Thermal correlation of the spin-½ XY antiferromagnet in a field on the three-leg ladder at T = 5

The infinite three-leg ladder has sites A, B and C in each cell (x). The bonds are A–A(1), A–B, B–B(1), B–C, C–C(1) and their translates, where a bare letter means cell 0. Each site has Pauli matrices X, Y, Z, and H is the sum of XᵢXⱼ + YᵢYⱼ over bonds and −Zᵢ over sites. Bound ⟨X₁X₂⟩, where spin 1 is on A and spin 2 is on A(1), in any equilibrium state at temperature T = 5 that has all of H's symmetries.

Bounds are rounded outwards (lower ones down, upper ones up), unless marked "about". Gaps come from the printed numbers.

In equilibrium no local operator a can lower the free energy, which gives the energy–entropy balance ⟨a†[H,a]⟩/T ≥ ⟨a†a⟩ ln(⟨a†a⟩/⟨aa†⟩). The right side is convex, and so at least its tangent (1 + t)⟨a†a⟩ − c⟨aa†⟩ whenever c ≥ eᵗ.

Number the nearby sites 3 = A(−1), 4 = B, 5 = A(2), 6 = B(1). Then [H, X₁] = −2iZ₁Y₂ − 2iZ₁Y₃ − 2iZ₁Y₄ − 2iY₁ and [H, Z₁] = −2iY₁X₂ − 2iY₁X₃ + 2iX₁Y₂ + 2iX₁Y₃ − 2iY₁X₄ + 2iX₁Y₄, and so on. Symmetry, with complex conjugation, reduces the averages needed below to m₁ = ⟨X₁X₂⟩, m₂ = ⟨Z₁Z₂⟩, m₃ = ⟨X₁X₄⟩, m₄ = ⟨X₂X₃⟩, m₅ = ⟨X₂X₄⟩ and m₆ = ⟨Z₁⟩. Each inequality is scaled to whole numbers.

For a lower bound:
a = Z₂ − iX₁Y₂ + iY₁X₂ − Z₁ has ⟨a†a⟩ = 4 − 8m₁ − 4m₂, ⟨aa†⟩ = 4 + 8m₁ − 4m₂ and ⟨a†[H,a]⟩ = 16 − 48m₁ − 16m₂ − 16m₃ + 16m₄ + 16m₅, and with t = 3/2, c = 9/2 gives 7 + 29m₁ − 7m₂ − 2m₃ + 2m₄ + 2m₅ ≥ 0.
a = X₂ − X₁ − iY₁Z₂ + iZ₁Y₂ has ⟨a†a⟩ = 4 − 8m₁ − 4m₂, ⟨aa†⟩ = 4 + 4m₂ and ⟨a†[H,a]⟩ = 8 − 32m₁ − 8m₂ − 16m₃ + 16m₄ + 16m₅, and with t = 3/2, c = 9/2 gives 12 + 17m₁ + 33m₂ − 4m₃ + 4m₄ + 4m₅ ≥ 0.
Added with weights 5, 1, these make 47 + 162m₁ − 2m₂ − 14m₃ + 14m₄ + 14m₅ ≥ 0. As no m exceeds 1 in size, m₁ ≥ −91/162, about −0.562.

For an upper bound:
a = X₁X₂ + Y₁Y₂ + Z₁Z₂ has ⟨a†a⟩ = 3 − 4m₁ − 2m₂, ⟨aa†⟩ = 3 − 4m₁ − 2m₂ and ⟨a†[H,a]⟩ = −16m₁ − 16m₃ + 16m₄ + 16m₅, and with t = 0, c = 1 gives −m₁ − m₃ + m₄ + m₅ ≥ 0.
a = Z₂ + iX₁Y₂ − iY₁X₂ − Z₁ has ⟨a†a⟩ = 4 + 8m₁ − 4m₂, ⟨aa†⟩ = 4 − 8m₁ − 4m₂ and ⟨a†[H,a]⟩ = −16 − 48m₁ + 16m₂ − 16m₃ − 16m₄ − 16m₅, and with t = 1/2, c = 5/3 gives −19 − 262m₁ + 19m₂ − 24m₃ − 24m₄ − 24m₅ ≥ 0.
a = X₂ − X₁ + iY₁Z₂ − iZ₁Y₂ has ⟨a†a⟩ = 4 + 4m₂, ⟨aa†⟩ = 4 − 8m₁ − 4m₂ and ⟨a†[H,a]⟩ = −8 − 16m₁ − 8m₂ − 16m₃ + 16m₆, and with t = 1/2, c = 5/3 gives −7 − 124m₁ − 107m₂ − 24m₃ + 24m₆ ≥ 0.
Added with weights 117, 5, 1, these make −102 − 1551m₁ − 12m₂ − 261m₃ − 3m₄ − 3m₅ + 24m₆ ≥ 0. As no m exceeds 1 in size, m₁ ≤ 67/517, about 0.130.

Imposing this for every a on k connected sites, at 12 equally spaced t up to ±1.375, with stationarity and positive density matrices on k + 1 sites, is a semidefinite program. Gaps are relative to the size of a 14-site cluster's uncertified −0.19.
k | shapes of k sites | unknown averages | m₁ ≥ | m₁ ≤ | gap | time
1 | 2 | 8 | −1.000 | 0.491 | 785% | 0.3 s
2 | 3 | 33 | −0.381 | −0.036 | 182% | 0.5 s
3 | 5 | 186 | −0.303 | −0.099 | 107% | 9 s

At k = 3, the range is [−0.708, 0.708] without the balance inequalities, [−0.627, −0.086] with only the negative t, [−0.304, −0.085] with only the positive t, and [−0.317, −0.093] with four t up to ±1.125. Leaving out stationarity changes neither end by as much as 0.001. At other temperatures, with the t spaced to suit, it is [−0.056, −0.044] at T = 20, [−0.126, −0.074] at T = 10, [−0.567, −0.085] at T = 5/2 and [−0.682, −0.038] at T = 5/4.